Consistent marginals for the spin-(1, ½) XX two-leg ladder with a field along z and a Dzyaloshinskii–Moriya term

Each cell n ∈ ℤ has spins aₙ and bₙ of lengths 1 and ½ (ħ = 1), and

H = Σₙ [aˣₙaˣₙ₊₁ + aʸₙaʸₙ₊₁ + bˣₙbˣₙ₊₁ + bʸₙbʸₙ₊₁ + 2 (aˣₙbˣₙ + aʸₙbʸₙ) − 0.25 (aᶻₙ + bᶻₙ) + aᶻₙaˣₙ₊₁ − aˣₙaᶻₙ₊₁ + bᶻₙbˣₙ₊₁ − bˣₙbᶻₙ₊₁].

Bound the ground-state energy per cell, e, by requiring a cluster's density matrix to look translation invariant.

Gaps and percentages come from the printed, rounded numbers, unless stated otherwise.

On the consecutive sites b₁, a₂, b₂, a₃ (written b₁…a₃), sharing each term equally among its copies gives

K = aˣ₂aˣ₃ + aʸ₂aʸ₃ + bˣ₁bˣ₂ + bʸ₁bʸ₂ + 2 (aˣ₂bˣ₂ + aʸ₂bʸ₂) − (1/8) (aᶻ₂ + aᶻ₃ + bᶻ₁ + bᶻ₂) + aᶻ₂aˣ₃ − aˣ₂aᶻ₃ + bᶻ₁bˣ₂ − bˣ₁bᶻ₂,

whose translates add up to H. The lowest of the 36 levels of K is −3.6688. So e ≥ −3.669 (bounds are verified and rounded outwards). Averaged over translations, the true state has the same reduced density matrix (marginal) on b₁a₂ and b₂a₃, and minimizing ⟨K⟩ under that condition raises the bound to −3.452. To see what matters, each row below requires one more operator to have the same mean on all its copies in the cluster. Each was picked for its gain and simplicity, from up to 13 tried at that step. Any last rows that gained almost nothing are left out.

operator | copies' means in the previous optimal density matrix | e ≥ | part of the full gain so far | lost if only this row is dropped (from unrounded values)
bᶻₙaˣₙ₊₁ | 0.26, −0.0001 | −3.541 | 59% | 2%
aˣₙ | 0.34, −0.21 | −3.512 | 72% | 10%
bˣₙ | 0.24, −0.10 | −3.491 | 82% | 4%
bᶻₙaᶻₙ₊₁ | 0.082, 0.030 | −3.485 | 85% | 0.2%
bˣₙaᶻₙ₊₁ | −0.068, −0.136 | −3.481 | 87% | 2%
bˣₙaˣₙ₊₁ | 0.041, 0.057 | −3.479 | 88% | 0.5%

The multipliers of these conditions add terms that cancel between translates. Rounded, they give the certificate

K′ = aˣ₂aˣ₃ + aʸ₂aʸ₃ + bˣ₁bˣ₂ + bʸ₁bʸ₂ + 2 (aˣ₂bˣ₂ + aʸ₂bʸ₂) − 0.125 aᶻ₂ − 0.125 aᶻ₃ − 0.125 bᶻ₁ − 0.125 bᶻ₂ + aᶻ₂aˣ₃ − aˣ₂aᶻ₃ + bᶻ₁bˣ₂ − bˣ₁bᶻ₂ + 0.5 bᶻ₁aˣ₂ − 0.5 bᶻ₂aˣ₃ + 0.1 aˣ₂ − 0.1 aˣ₃ + 0.1 bˣ₁ − 0.1 bˣ₂ + 0.1 bᶻ₁aᶻ₂ − 0.1 bᶻ₂aᶻ₃ + 0.4 bˣ₁aᶻ₂ − 0.4 bˣ₂aᶻ₃ − 0.1 bˣ₁aˣ₂ + 0.1 bˣ₂aˣ₃.

The lowest of the 36 levels of K′ is −3.4808. So e ≥ −3.481. The last row's −3.479 uses the multipliers before rounding, and the full −3.452 uses all the conditions, in separate certificates.

Matrix-product states of bond dimension χ give e ≤ −2.551 (χ = 2), −2.726 (χ = 4), −2.782 (χ = 8), −2.799 (χ = 16) and −2.802 (χ = 32). The best product state found has −2.266, so the correlation energy is about 0.536. The table's three lower bounds impose no condition, equal means for the terms of H, and equal marginals. The gap from the third to −2.802 is given relative to the correlation energy.

best cluster tried of each length | states | no condition | terms of H | marginals | gap | time
b₁…a₃ | 36 | −3.669 | −3.634 | −3.452 | 121% | 0.03 s
a₁…a₃ | 108 | −3.206 | −3.173 | −2.974 | 32% | 0.1 s
b₁…a₄ | 216 | −3.104 | −3.074 | −2.908 | 20% | 0.7 s

Hence −2.908 ≤ e ≤ −2.802. The lower bound comes from the marginals on b₁…a₄, by a separate certificate that is not printed. On b₁…a₄, operators outside H close 61% of the gap left at −3.074.

uncertified mean (a selection) | optimum on 4 spins | on 6 | trial state
aˣₙaˣₙ₊₁ + aʸₙaʸₙ₊₁ | −0.909 | −0.759 | −0.804
bˣₙbˣₙ₊₁ + bʸₙbʸₙ₊₁ | −0.283 | −0.199 | −0.209
aˣₙbˣₙ + aʸₙbʸₙ | −0.456 | −0.558 | −0.563
aᶻₙ | 0.007 | 0.032 | 0.047
bᶻₙ | 0.007 | 0.015 | 0.024
aᶻₙaˣₙ₊₁ − aˣₙaᶻₙ₊₁ | −1.032 | −0.660 | −0.523
bᶻₙbˣₙ₊₁ − bˣₙbᶻₙ₊₁ | −0.313 | −0.161 | −0.122
bᶻₙaˣₙ₊₁ | 0.103 | 0.088 | 0.063

The optimum has entropy under 0.01 bits on b₁…a₃ but 2.14 on b₁a₂, a drop that no translation-invariant state can have. On b₁…a₄ the drop is 0.47 bits.

With coefficient g on O = aᶻₙaˣₙ₊₁ − aˣₙaᶻₙ₊₁ + bᶻₙbˣₙ₊₁ − bˣₙbᶻₙ₊₁, equal marginals within a₁…a₃ and freshly optimized trial states with χ ≤ 16 give:

g | e ≥ | e ≤ | product state | gap | ⟨O⟩ at the optimum | in the trial state
0.25 | −2.636 | −2.533 | −2.266 | 39% | −0.055 | −0.121
0.5 | −2.661 | −2.581 | −2.266 | 25% | −0.177 | −0.266
1 | −2.974 | −2.799 | −2.266 | 33% | −0.942 | −0.623
1.5 | −3.549 | −3.253 | −2.587 | 44% | −1.322 | −1.096
2 | −4.264 | −3.843 | −3.140 | 60% | −1.508 | −1.241